Classical spins with Dzyaloshinskii–Moriya and single-ion terms on the bcc lattice, with J₁, D₁, J₂ and A

The infinite bcc lattice consists of the integer points (x, y, z) with all three coordinates even or all odd, with metric R² = x² + y² + z². Each site has a classical unit vector S in three dimensions, and each pair of class 1 has the energy J₁ S·S′ + D₁ n·(S×S′) and each pair of class 2 has the energy J₂ S·S′. For the separation (x, y, z) from S to S′, n is the shortest integer vector along it. Each site adds A S_z².

class | R² | example | pairs per site
1 | 3 | (0,0,0) to (1,1,1) | 4
2 | 4 | (0,0,0) to (2,0,0) | 3

Bound the ground-state energy per site, E₀, for (J₁, D₁, J₂, A) = (−1, −1, −2, −3), (5, 3, 3, 2), (−4, −5, 2, −3) and (−6, 4, 1, −1).

Decimal bounds are rounded outwards (lower ones down, upper ones up). Gaps come from the printed bounds.

The Luttinger–Tisza method relaxes |S| = 1 on every site to ⟨|S|²⟩ = 1 on average. The energy is then a quadratic form in Fourier modes, so E₀ ≥ min λ(k), where λ is the lowest eigenvalue of Λ = ½ Σ M e^(ik·r), summed over the separations r, with M the matrix of a bond S·MS′ (and twice the single-ion matrix at r = 0). Here k·r = ux + vy + wz. The nonzero upper entries are
Λ(x,x) = Λ(y,y) = 4J₁ cos u cos v cos w + J₂(cos 2u + cos 2v + cos 2w)
Λ(x,y) = 4D₁ i cos u cos v sin w
Λ(x,z) = −4D₁ i cos u sin v cos w
Λ(y,z) = 4D₁ i sin u cos v cos w
Λ(z,z) = 4J₁ cos u cos v cos w + J₂(cos 2u + cos 2v + cos 2w) + A

Symmetric points of the zone, with some exact eigenvalues, are:
k₁ = (0°, 0°, 0°): 4J₁ + 3J₂ (×2), 4J₁ + 3J₂ + A
k₂ = (180°, 0°, 0°): 3J₂ − 4J₁ (×2), 3J₂ + A − 4J₁
k₃ = (90°, 90°, 0°): −J₂ (×2), A − J₂
k₄ = (90°, 0°, 90°): −J₂ (×2), A − J₂
k₅ = (90°, 90°, 90°): −3J₂ (×2), A − 3J₂

For (−1, −1, −2, −3), the largest singular value of M is 2 in class 1 and 2 in class 2, and the single-ion term is at least −3, so term by term E₀ ≥ −4·2 − 3·2 − 3 = −17.
In floating point, λ = −13, −5, −1, −1, 3 at the symmetric points. The least found is −13, at k₁. A grid of N steps along each reciprocal period misses at most B(2π/N)²/8, where B sums bounds on Λ's second derivatives in those phases. With B = 30, the grids N = 8, 64, 8192 (refined only where needed, in interval arithmetic) each have the least λ = −13, and so prove E₀ ≥ −15.4, −13.037, −13.0001, in 0.4 s.
Parallel spins along (0,0,−1) have energies per site, coupling by coupling, of (−4, 0, −6, −3) and E = −13. So −13.0001 ≤ E₀ ≤ −13. Relative to the size of the upper bound, the gaps were 31% (terms) and 0.00077% (Luttinger–Tisza, all from the grid and rounding).

For (5, 3, 3, 2), the largest singular value of M is √52 in class 1 and 3 in class 2, and the single-ion term is at least 0, so term by term E₀ ≥ −4·√52 − 3·3 ≥ −37.85.
Here λ = 29, −11, −3, −3, −9 at the symmetric points. The least found is −16.6300, at k = (0°, 0°, 134.1°). With B = 84, the grids N = 8, 64, 8192 have the least λ = −16.6274, −16.6274, −16.6300, and so prove E₀ ≥ −23.2, −16.729, −16.6301, in 0.8 s.
Coplanar spins, optimized in the 8-site cell with periods (2,0,0), (0,2,0), (0,0,8) (directions not listed), have energies (−14.1421, −8.4853, 6, 0) and E ≤ −16.6274. Coplanar spins at azimuth k·r on the site at r, with k = (0°, 0°, −134.1°), all at polar angle 90° (as whenever none is given), turning right-handedly about (0,0,1) and averaged over a common phase, have energies (−13.9183, −8.6175, 5.9058, 0) and E ≤ −16.6300. So −16.6301 ≤ E₀ ≤ −16.6300. The gaps were 128% (terms) and 0.00060% (Luttinger–Tisza, all from the grid and rounding).

For (−4, −5, 2, −3), the largest singular value of M is √91 in class 1 and 2 in class 2, and the single-ion term is at least −3, so term by term E₀ ≥ −4·√91 − 3·2 − 3 ≥ −47.16.
Here λ = −13, 19, −5, −5, −9 at the symmetric points. The least found is −23.8885, at k = (59.2°, 0°, 0°). With B = 96, the grids N = 8, 64, 8192 have the least λ = −23.0352, −23.8750, −23.8885, and so prove E₀ ≥ −30.5, −24.00, −23.8886, in 0.7 s. The eigenvector there is elliptical, with axis ratio 0.92.
Noncoplanar spins, optimized in the 8-site cell with periods (0,2,0), (1,1,3), (5,1,−1) (directions not listed), have energies (−5.64954, −17.28797, 2, −1.53706) and E ≤ −22.4745. Coplanar spins with k = (59.2°, 0°, 0°), turning right-handedly about (1,0,0) and averaged over a common phase, have energies (−8.1927, −17.1792, 3.0488, −3/2) and E ≤ −23.8231. So −23.8886 ≤ E₀ ≤ −23.8231. The gaps were 98% (terms) and 0.27% (Luttinger–Tisza).

For (−6, 4, 1, −1), the largest singular value of M is √84 in class 1 and 1 in class 2, and the single-ion term is at least −1, so term by term E₀ ≥ −4·√84 − 3·1 − 1 ≥ −40.67.
Here λ = −22, 26, −2, −2, −4 at the symmetric points. The least found is −27.0347, at k = (37.5°, 0°, 0°). With B = 90, the grids N = 8, 64, 8192 have the least λ = −26.7953, −27.0220, −27.03467, and so prove E₀ ≥ −33.8, −27.131, −27.0347, in 0.7 s.
Coplanar spins, optimized in the 7-site cell with periods (1,1,1), (1,−1,1), (−7,1,7) (directions not listed), have energies (−19.4808, −8.8298, 2.2468, −0.2826) and E ≤ −26.3464. Coplanar spins with k = (0°, −37.5°, 0°), turning right-handedly about (0,1,0) and averaged over a common phase, have energies (−19.04048, −9.74018, 2.25882, −1/2) and E ≤ −27.0218. So −27.0347 ≤ E₀ ≤ −27.0218. The gaps were 51% (terms) and 0.048% (Luttinger–Tisza).